A renormalized lower bound for a spin-½ chain with YIY, XX and XZ terms

Each site n ∈ ℤ has a spin ½, with Pauli matrices Xₙ, Yₙ, Zₙ, and

H = Σₙ [−YₙYₙ₊₂ + 0.75 XₙXₙ₊₁ + XₙZₙ₊₁].

Bound the ground-state energy per site, e, by consistent marginals that a matrix-product tensor compresses.

Bounds are rounded outwards (lower ones down, upper ones up). Gaps come from the printed numbers.

Turning every second spin by π about y makes the summand −YₙYₙ₊₂ − 0.75 XₙXₙ₊₁ − XₙZₙ₊₁, and all below is in that frame. Take the matrix-product state with A(↑) = [[−4, 3], [−3, −2]] and A(↓) = [[7, 2], [−2, 4]]. On the entries 11, 12, 22 of a symmetric M, its transfer map M → ΣAMAᵀ is [[65, 4, 13], [−2, 23, 2], [13, −4, 20]], with leading eigenvalue 68.40. Contracting with the left and right fixed points [[0.787, 0.025], [0.025, 0.213]] and [[0.787, −0.025], [−0.025, 0.213]] (shown rounded) gives ⟨YₙYₙ₊₂⟩ = 0.3189, ⟨XₙXₙ₊₁⟩ = 0.5501 and ⟨XₙZₙ₊₁⟩ = 0.4088, so e ≤ −1.140. Bond dimension χ = 48 gives e ≤ −1.212. The best product state found has −1.000, which puts the correlation energy at about 0.212. Gaps to −1.212, in brackets below, are fractions of that.

Minimizing the energy over density matrices of a window whose left and right marginals agree gives e ≥ −1.437 on 3 sites (106%), −1.437 on 4 (106%), −1.282 on 5 (33%), −1.282 on 6 (33%) and −1.252 on 7 (19%), the last in 2 s.

Beyond six sites, keep only ω = (1⊗W⊗1)ρ(1⊗W⊗1)ᵀ, of side 4χ², where W sends the inner spins to the product of their matrices: ↑↑ → [[7, −18], [18, −5]], ↑↓ → [[−34, 4], [−17, −14]], ↓↑ → [[−34, 17], [−4, −14]], ↓↓ → [[45, 22], [−22, 12]], and so on. If R and L multiply in one more spin's matrix on the right and on the left, the next length's ω′ ⪰ 0 has tr_right ω′ = (1⊗R)ω(1⊗R)ᵀ and tr_left ω′ = (L⊗1)ω(L⊗1)ᵀ. The true state meets all these conditions whatever the tensor, so each entry below is a lower bound on e. A column ends when it stalls, closes the gap or grows costly. No bound was obtained with χ = 4.

sites | side of ρ | the tensor above | a χ = 3 tensor with energy −1.178
8 | 256 | −1.253 (19%), 0.2 s | −1.252 (19%), 0.4 s
12 | 4096 | −1.249 (17%), 0.2 s | −1.238 (12%), 1 s
16 | 65536 | −1.248 (17%), 0.3 s | −1.237 (12%), 2 s
24 | 2²⁴ | not run | −1.237 (12%), 3 s

Compression leaves a gap of 0.025 at best in this table, 1.6 times smaller than the 0.040 of seven full sites. A random χ = 2 tensor gives −1.281 (33%) on 12 sites. Altogether −1.237 ≤ e ≤ −1.212. The lower bound comes from the table's entry for 24 sites and χ = 3, and the upper from the state with χ = 48, by separate certificates that are not printed.

uncertified mean, in the turned frame | optimum on 24 sites, χ = 3 | a trial state of large χ
YₙYₙ₊₂ | 0.7011 | 0.7321
XₙXₙ₊₁ | 0.3224 | 0.2733
XₙZₙ₊₁ | 0.2939 | 0.2755